Whole electrons as constraints: nitrogen trichloride (NCl₃) as the N–Cl1 bond stretches, (6e, 6o)

The model geometry is C3v, with these bond lengths in Å: each N–Cl 1.76. Angle: Cl1–N–Cl2 108°. From there N–Cl1 is set to r = 1.76, 3.5, 4.4 and 5.6 Å, the pieces moving rigidly. At each point H is the Coulomb Hamiltonian of 6 electrons in the 6 active orbitals of a ¹A′ CASSCF/def2-SVP solution, with 26 inner orbitals (16 a′, 10 a″) kept full. This finite model is defined by its integrals in double precision, and its lower bounds say nothing about the continuum.

The active orbitals are rotated to diagonalize their Löwdin population on one side of the bond, A (Cl1), assigned to A if that exceeds ½, and made natural within each side. At 5.6 Å, A has orbital 1 of these (Cs labels):
1 (a′): Cl1 3p
2 (a″): σ(N–Cl2, N–Cl3); Cl2/Cl3 3p 55%, N 2p 44%
3 (a′): σ(N–Cl2, N–Cl3); N 2p 51%, Cl2/Cl3 3p 45%
4 (a′): N 2p
5 (a′): σ*(N–Cl2, N–Cl3); Cl2/Cl3 3p 49%, N 2p 33%
6 (a″): σ*(N–Cl2, N–Cl3); N 2p 50%, Cl2/Cl3 3p 43%

E(r) is H's lowest singlet eigenvalue, in millihartree (mEh) from −1432.402 hartree, and the stretching energy is E(5.6 Å) − E(1.76 Å). Do the density-matrix lower bounds share out fractions of an electron, and what does it buy to forbid that?

Energy bounds are rounded outwards (lower ones down, upper ones up). The gaps and percentages that follow come from the printed numbers.

⟨H⟩ is linear in the one- and two-electron density matrices (the moments), so its minimum under conditions that every state obeys is a lower bound, here certified in interval arithmetic. The minimizing moments are called the optimum. With annihilators a, occupations n = a†a and their total N, ⟨B†B⟩ ≥ 0 for any linear combination B of monomials aa (D), a†a† (Q) or a†a (G). For aaa (T1) or a†aa (T2), the three-electron terms cancel in ⟨B†B + BB†⟩ ≥ 0. The moments are spin-invariant, and obey the sum rules ⟨X(N − 6)⟩ = ⟨XS_z⟩ = 0 for X = 1 or a†a.

A count K, meaning a sum of occupations with integer coefficients, has integer eigenvalues, so ⟨(K − j)(K − j − 1)⟩ ≥ 0 for every whole j. This cut is linear in the moments. It says that if ⟨K⟩ has the fractional part f, then K's variance is at least f(1 − f), where G only asks for 0.

Full CI gives a numerically exact trial state Ψ, and a stretching energy of 44.857 mEh. Each lower bound below is followed by its gap to the trial energy, as a share of that. N_A counts the active electrons on A, and is listed by its mean and variance (rounded and uncertified).
r | E ≤ | N_A in Ψ | E ≥ by DQG | its N_A | E ≥ by DQG+T1+T2 | its N_A
1.76 Å | 0.324 | 1.041, 0.373 | −5.88 (14%) | 1.041, 0.363 | −0.178 (1.1%) | 1.041, 0.373
3.5 Å | 44.159 | 1.001, 0.004 | 35.91 (18%) | 1.002, 0.004 | 43.856 (0.68%) | 1.001, 0.004
4.4 Å | 45.022 | 1.000, 0.000 | 36.78 (18%) | 1.000, 0.000 | 44.753 (0.60%) | 1.000, 0.000
5.6 Å | 45.181 | 1.000, 0.000 | 36.95 (18%) | 1.000, 0.000 | 44.912 (0.60%) | 1.000, 0.000
At 5.6 Å neither optimum clearly breaks the cut for N_A, but other counts can still be too sharp.

At 5.6 Å, Ψ has the leading weights |122100⟩ 0.942, |111111⟩ 0.021, |120120⟩ 0.014, |102102⟩ 0.0098 (digits are occupations), and the mean occupations 1.00, 1.95, 1.94, 1.00, 0.06, 0.05. The DQG optimum has 1.00, 1.94, 1.93, 1.00, 0.07, 0.06. A search over coefficients 0 and ±1 now adds, at first one at a time, cuts that are violated by over 0.001 (n with no arrow counts both spins). Each line describes the optimum under the cuts above it, only the first few are shown, and a sum marked ≈ was taken before rounding. From DQG, each line's cut is the best of up to six tried.

From DQG, where E ≥ 36.95:
K = n₁ + n₂ + n₃ + n₅ + n₆↑ − n₄ has the mean 3.9722 and the variance 0.0194, below 0.9722×0.0278 = 0.0270 (in Ψ, 3.9758 and 0.0236). Imposing ⟨(K − 3)(K − 4)⟩ ≥ 0 gives E ≥ 37.02, with 0.9% of the gap closed.
K = n₂↓ + n₅↑ + n₆↑ − n₁↓ − n₄↓ has the mean 0.0346 and the variance 0.0288, below 0.0346×0.9654 = 0.0334 (in Ψ, 0.0292 and 0.0346). Imposing ⟨K(K − 1)⟩ ≥ 0 gives E ≥ 37.08, with 1.6% of the gap closed so far.

At 3.5 Å, the orbitals are 1 [Cl1 3p, a′], 2 [σ(N–Cl2, N–Cl3), a″], 3 [σ(N–Cl2, N–Cl3), a′], 4 [N 2p, a′], 5 [σ*(N–Cl2, N–Cl3), a′] and 6 [σ*(N–Cl2, N–Cl3), a″], with the first on A. Ψ has the leading weights |122100⟩ 0.938, |111111⟩ 0.021, |120120⟩ 0.014, |102102⟩ 0.0098, and the mean occupations 1.00, 1.95, 1.94, 1.00, 0.06, 0.05. The DQG optimum has 1.00, 1.94, 1.93, 1.00, 0.07, 0.06.

From DQG, where E ≥ 35.91:
K = n₂↓ + n₅↓ + n₆↓ − n₁↓ − n₄↓ has the mean 0.0342 and the variance 0.0285, below 0.0342×0.9658 = 0.0330 (in Ψ, 0.0290 and 0.0443). Imposing ⟨K(K − 1)⟩ ≥ 0 gives E ≥ 36.01, with 1.2% of the gap closed.
K = n₂↑ + n₃ + n₅ − n₁ − n₄ has the mean 0.9708 and the variance 0.0238, below 0.9708×0.0292 = 0.0283 (in Ψ, 0.9771 and 0.0311). Imposing ⟨K(K − 1)⟩ ≥ 0 gives E ≥ 36.04, with 1.6% of the gap closed so far.

The lower bounds after up to 24 such cuts each (at most 12 a round), with the share of each gap that the cut for N_A alone closes, and that all of them close (– if the search found none violated by over 0.001 at the start, or there was no gap):
r | DQG and cuts | N_A alone | all cuts | DQG+T1+T2 and cuts | N_A alone | all cuts
1.76 Å | −5.75 (14%) | – | 2.1% | −0.178 (1.1%) | – | –
3.5 Å | 36.04 (18%) | – | 1.6% | 43.856 (0.68%) | – | –
4.4 Å | 36.94 (18%) | – | 1.9% | 44.753 (0.60%) | – | –
5.6 Å | 37.10 (18%) | – | 1.8% | 44.912 (0.60%) | – | –

At 5.6 Å, DQG with cuts (5.1 s, the whole search included) is still looser than DQG+T1+T2 without (1.5 s). In this orbital space the stretching energy is at least 36.95 − 0.324 = 36.626 mEh by DQG, and at least 44.912 − 0.324 = 44.588 by DQG+T1+T2.